A ladder of bounds on the lowest ¹A₁′, ³A₂″ and ³E′ levels of two electrons on six charges 3/4 (centred trigonal bipyramid, R = 2.5 bohr)

Two electrons move in the continuum around fixed point charges: X(2) and X(3) are the poles of a trigonal bipyramid and X(4), X(5) and X(6) its equator, all at a distance R from X(1) at its centre, where R = 2.5. In atomic units Ĥ = h₁ + h₂ + 1/r₁₂, with h = −∇²/2 − (3/4)/r_X(1) − (3/4)/r_X(2) − (3/4)/r_X(3) − (3/4)/r_X(4) − (3/4)/r_X(5) − (3/4)/r_X(6). Energies omit the Coulomb energy among the centres, 5·(9/16)/2.5 + 6·(9/16)/3.536 + 3·(9/16)/4.33 + (9/16)/5 ≈ 2.582. The point group is D3h, with X(1) at (0, 0, 0), X(2) at (0, 0, 2.50) and X(4) at (2.50, 0, 0) and the others placed by symmetry. In each of the sectors ¹A₁′ (totally symmetric), ³A₂″ (transforming like z) and ³E′ (transforming like x), the levels are E₀ ≤ E₁ ≤ …, with each multiplet counted once. Enclose E₀.

Bounds are rounded outwards (lower ones and ρ down, upper ones up). Percentage gaps come from the printed numbers.

The simplest bound unites the centres. With the hydrogen-like g_A = −∇²/2 − 4.5/r_A, h = (1/6)g_X(1) + (1/6)g_X(2) + (1/6)g_X(3) + (1/6)g_X(4) + (1/6)g_X(5) + (1/6)g_X(6), so dropping the repulsion and filling each g's shells gives at least −20.25 for singlets (1s²) and −12.65625 for triplets (1s 2s). The states of h below −0.49 are counted by the eigenvalues above 1 of its Birman–Schwinger kernel. Expanding that in 1224 Sturmians, with a bound on the rest, shows that eigenvalue number 27 is at most 0.96, so there are only 26: 6×a₁′ + 3×a₂″ + 5×e′ + 3×e″ + a₂′. Gaussian orbitals |i⟩ approximate those, and a₂″ + e′ + e″ more allow for correlation. Bounds on their residuals prove h ≥ Σ eᵢ|i⟩⟨i| − 0.49(1 − P), where P projects on all 31. These are the main ones used below, with their radius about the centre of charge, their mean inverse distance from each kind of centre (which shows where they sit) and their e:

orbital | √⟨r²⟩ | ⟨1/r_X(1)⟩ | ⟨1/r_X(2)⟩ | ⟨1/r_X(4)⟩ | e
1a₁′ | 1.79 | 0.87 | 0.41 | 0.40 | −1.7530
1a₂″ | 2.64 | 0.45 | 0.56 | 0.31 | −1.3427
1e′ | 2.67 | 0.45 | 0.31 | 0.46 | −1.3047
2a₁′ | 3.04 | 0.41 | 0.56 | 0.31 | −1.1027
3a₁′ | 3.1 | 0.59 | 0.29 | 0.40 | −1.0619
2e′ | 3.3 | 0.36 | 0.27 | 0.35 | −0.8965
2a₂″ | 4.7 | 0.30 | 0.29 | 0.23 | −0.7196
3e′ | 4.8 | 0.29 | 0.22 | 0.25 | −0.7029
3a₂″ | 4.1 | 0.29 | 0.35 | 0.27 | −0.6752

¹A₁′ has 6·7/2 (a₁′⊗a₁′) + 4·5/2 (a₂″⊗a₂″) + 6·7/2 (e′⊗e′) + 4·5/2 (e″⊗e″) + 1·2/2 (a₂′⊗a₂′) = 63 configurations. ³A₂″ has 6·4 (a₁′⊗a₂″) + 6·4 (e′⊗e″) = 48 configurations. ³E′ has 6·6 (a₁′⊗e′) + 4·4 (a₂″⊗e″) + 6·5/2 (e′⊗e′) + 6·1 (e′⊗a₂′) + 4·3/2 (e″⊗e″) = 79 configurations. Without repulsion a configuration has its bare energy, the sum of its e. A state with an electron outside P is only known to lie above −1.7530 − 0.49 = −2.2430, a ceiling on every bound from these orbitals. Bazley's projection restores part of the repulsion: by Cauchy–Schwarz, 1/r₁₂ is at least the operator that is (Q r₁₂ Q)⁻¹ on a set Q of configurations and 0 elsewhere, so that replacement lowers every level.

Alone in Q, a configuration is lifted by 1/⟨r₁₂⟩, which is less than its true ⟨1/r₁₂⟩, while the others stay at their bare energies. The lowest few are:

sector | configuration | bare | ⟨r₁₂⟩ | bare + 1/⟨r₁₂⟩ | ⟨1/r₁₂⟩
¹A₁′ | (1a₁′)² | −1.7530 − 1.7530 = −3.5060 | 2.310 | −3.07 | 0.567
¹A₁′ | 1a₁′ 2a₁′ | −1.7530 − 1.1027 = −2.8557 | 3.241 | −2.55 | 0.407
¹A₁′ | 1a₁′ 3a₁′ | −1.7530 − 1.0619 = −2.8149 | 3.218 | −2.50 | 0.470
¹A₁′ | (1a₂″)² | −1.3427 − 1.3427 = −2.6854 | 3.346 | −2.39 | 0.430
³A₂″ | 1a₁′ 1a₂″ | −1.7530 − 1.3427 = −3.0957 | 3.343 | −2.80 | 0.342
³A₂″ | 1a₁′ 2a₂″ | −1.7530 − 0.7196 = −2.4726 | 4.704 | −2.26 | 0.257
³A₂″ | 1a₂″ 2a₁′ | −1.3427 − 1.1027 = −2.4454 | 4.581 | −2.23 | 0.258
³A₂″ | 1a₁′ 3a₂″ | −1.7530 − 0.6752 = −2.4282 | 4.172 | −2.19 | 0.278
³E′ | 1a₁′ 1e′ | −1.7530 − 1.3047 = −3.0577 | 3.314 | −2.76 | 0.344
³E′ | 1a₁′ 2e′ | −1.7530 − 0.8965 = −2.6495 | 3.595 | −2.37 | 0.320
³E′ | 1a₁′ 3e′ | −1.7530 − 0.7029 = −2.4559 | 4.824 | −2.25 | 0.249
³E′ | 1e′ 2a₁′ | −1.3047 − 1.1027 = −2.4074 | 3.893 | −2.15 | 0.289

With Q made of all configurations of the lowest orbitals (40 s in all), each sector's first two levels are bounded as follows:

orbitals | size of Q in ¹A₁′ | E₀ ≥ | E₁ ≥ | size of Q in ³A₂″ | E₀ ≥ | E₁ ≥ | size of Q in ³E′ | E₀ ≥ | E₁ ≥
1 | 1 | −3.0732 | −2.8557 | 0 | −3.0957 | −2.4726 | 0 | −3.0577 | −2.6495
2 | 2 | −3.0687 | −2.8557 | 1 | −2.7966 | −2.4726 | 0 | −3.0577 | −2.6495
4 | 3 | −3.0610 | −2.8557 | 1 | −2.7966 | −2.4726 | 1 | −2.7560 | −2.6495
5 | 5 | −3.0587 | −2.8149 | 2 | −2.7910 | −2.4726 | 2 | −2.7559 | −2.6495
8 | 10 | −3.0456 | −2.5556 | 3 | −2.7874 | −2.4726 | 7 | −2.7465 | −2.4559
13 | 16 | −3.0428 | −2.5551 | 9 | −2.7813 | −2.4282 | 14 | −2.7411 | −2.3743
18 | 32 | −3.0414 | −2.5516 | 19 | −2.7805 | −2.2535 | 29 | −2.7406 | −2.3670
26 | 49 | −3.0407 | −2.5497 | 33 | −2.7801 | −2.2521 | 57 | −2.7399 | −2.3621
27 | 53 | −3.0398 | −2.5488 | 39 | −2.7789 | −2.2503 | 60 | −2.7399 | −2.3621
31 | 63 | −3.0378 | −2.5488 | 48 | −2.7784 | −2.2494 | 79 | −2.7388 | −2.3602

For a normalized ψ of K symmetrized correlated Gaussians, λ = ⟨Ĥ⟩ is an upper bound and r = (Ĥ − λ)ψ is the residual. If λ < ρ ≤ E₁, then (Ĥ − E₀)(Ĥ − ρ) ≥ 0, which gives Temple's E₀ ≥ λ − ‖r‖²/(ρ − λ). Even with half its kinetic energy, h is certified to stay above −2.2. So with T the electrons' kinetic energy and any s > 0, Ĥ + c ≥ (T + s)/2 for c = 4.4 + s/2. Dividing the product by Ĥ + c discounts the residual's short wavelengths, and gives the weighted bound E₀ ≥ λ − μ(ρ + c)/(ρ − λ) for a certified μ ≥ 2⟨r|(T + s)⁻¹|r⟩. Both norms are rounded up far enough to cover the rounding of λ.

¹A₁′ has ρ = −2.549, s = 1 and c = 4.9:

K | λ | ‖r‖² | μ | Temple's bound | weighted bound | seconds
1 | −2.935 | 0.351 | 0.132 | −3.845 | −3.739 | 0.2
2 | −2.965 | 0.342 | 0.0974 | −3.788 | −3.516 | 0.3
4 | −3.003 | 0.288 | 0.0411 | −3.638 | −3.216 | 0.7
8 | −3.0180 | 0.174 | 0.0101 | −3.390 | −3.0687 | 1.8
16 | −3.0215 | 0.106 | 0.00302 | −3.246 | −3.0366 | 4.4
32 | −3.02261 | 0.0557 | 0.000613 | −3.141 | −3.02566 | 15
64 | −3.022833 | 0.0200 | 8.57×10⁻⁵ | −3.0651 | −3.023259 | 48

In the last row ρ − λ = 0.473833, so the weighted bound subtracts 8.57×10⁻⁵·2.351/0.473833 ≤ 0.000426.

³A₂″ has ρ = −2.25, s = 1 and c = 4.9:

K | λ | ‖r‖² | μ | Temple's bound | weighted bound | seconds
1 | −2.696 | 0.307 | 0.112 | −3.385 | −3.362 | 0.2
2 | −2.732 | 0.275 | 0.0631 | −3.303 | −3.079 | 0.4
4 | −2.758 | 0.214 | 0.0264 | −3.180 | −2.896 | 0.9
8 | −2.7688 | 0.136 | 0.00821 | −3.031 | −2.8108 | 2.2
16 | −2.7722 | 0.0852 | 0.00205 | −2.936 | −2.7827 | 5.5
32 | −2.77294 | 0.0403 | 0.000347 | −2.8501 | −2.77470 | 16
64 | −2.773064 | 0.0206 | 5.18×10⁻⁵ | −2.8125 | −2.773327 | 52

In the last row ρ − λ = 0.523064, so the weighted bound subtracts 5.18×10⁻⁵·2.65/0.523064 ≤ 0.000263.

³E′ has ρ = −2.361, s = 1 and c = 4.9:

K | λ | ‖r‖² | μ | Temple's bound | weighted bound | seconds
1 | −2.654 | 0.302 | 0.111 | −3.69 | −3.616 | 0.1
2 | −2.692 | 0.272 | 0.0625 | −3.514 | −3.172 | 0.2
4 | −2.716 | 0.203 | 0.0267 | −3.288 | −2.907 | 0.5
8 | −2.7263 | 0.165 | 0.0116 | −3.178 | −2.8070 | 1.3
16 | −2.7309 | 0.0896 | 0.00279 | −2.974 | −2.7501 | 4.0
32 | −2.73197 | 0.0532 | 0.000569 | −2.876 | −2.73587 | 14
64 | −2.732182 | 0.0191 | 9.35×10⁻⁵ | −2.7837 | −2.732822 | 50

In the last row ρ − λ = 0.371182, so the weighted bound subtracts 9.35×10⁻⁵·2.539/0.371182 ≤ 0.000640.

Here are the lower bounds together. In brackets is each one's gap to the best upper bound, relative to the ionization energy (the ion's ground energy, from a separate trial function, less this level's upper bound: −1.753 + 3.022 = 1.269 for ¹A₁′, −1.753 + 2.773 = 1.020 for ³A₂″, −1.753 + 2.732 = 0.979 for ³E′).

method | ¹A₁′ | ³A₂″ | ³E′
united centres | −20.25 (1358%) | −12.657 (969%) | −12.657 (1014%)
bare | −3.5060 (38%) | −3.0957 (32%) | −3.0577 (33%)
Bazley, one configuration | −3.0732 (4.0%) | −2.7966 (2.3%) | −2.7560 (2.4%)
Bazley, 31 orbitals | −3.0378 (1.2%) | −2.7784 (0.52%) | −2.7388 (0.68%)
Temple | −3.0651 (3.3%) | −2.8125 (3.9%) | −2.7837 (5.3%)
weighted | −3.023259 (0.034%) | −2.773327 (0.026%) | −2.732822 (0.065%)
E₀ ∈ | [−3.023259, −3.022833] | [−2.773327, −2.773064] | [−2.732822, −2.732182]

³A₂″ − ¹A₁′ is in [0.249506, 0.250195], and the first row whose bound on ³A₂″ proves that order is "Bazley, one configuration". ³E′ − ¹A₁′ is in [0.290011, 0.291077], and the first row whose bound on ³E′ proves that order is "Bazley, one configuration". Adding at least 2.581 for the centres puts ¹A₁′ above −0.443, at least 0.119 above separated centres with one 1s electron on a charge 3/4 and one 1s electron on another charge 3/4 (−9/32 − 9/32 = −0.5625). Adding at least 2.581 for the centres puts ³A₂″ above −0.193, at least 0.369 above separated centres with one 1s electron on a charge 3/4 and one 1s electron on another charge 3/4. The lowest triplet is ³A₂″, as the same methods give ³E′ ≥ −2.732822, ³A₁′ ≥ −2.5443, ³E″ ≥ −2.3527 and at least −2.3363 in every other sector. The last trial functions have these means, which are not bounds (Σ runs over the electrons, and equivalent centres are averaged):

state | kinetic energy | r₁₂ | 1/r₁₂ | Σ1/r_X(1) | Σ1/r_X(2) | Σ1/r_X(4)
¹A₁′ | 0.661 | 2.94 | 0.415 | 1.448 | 0.814 | 0.796
³A₂″ | 0.841 | 3.71 | 0.304 | 1.206 | 0.972 | 0.691
³E′ | 0.845 | 3.66 | 0.307 | 1.207 | 0.698 | 0.858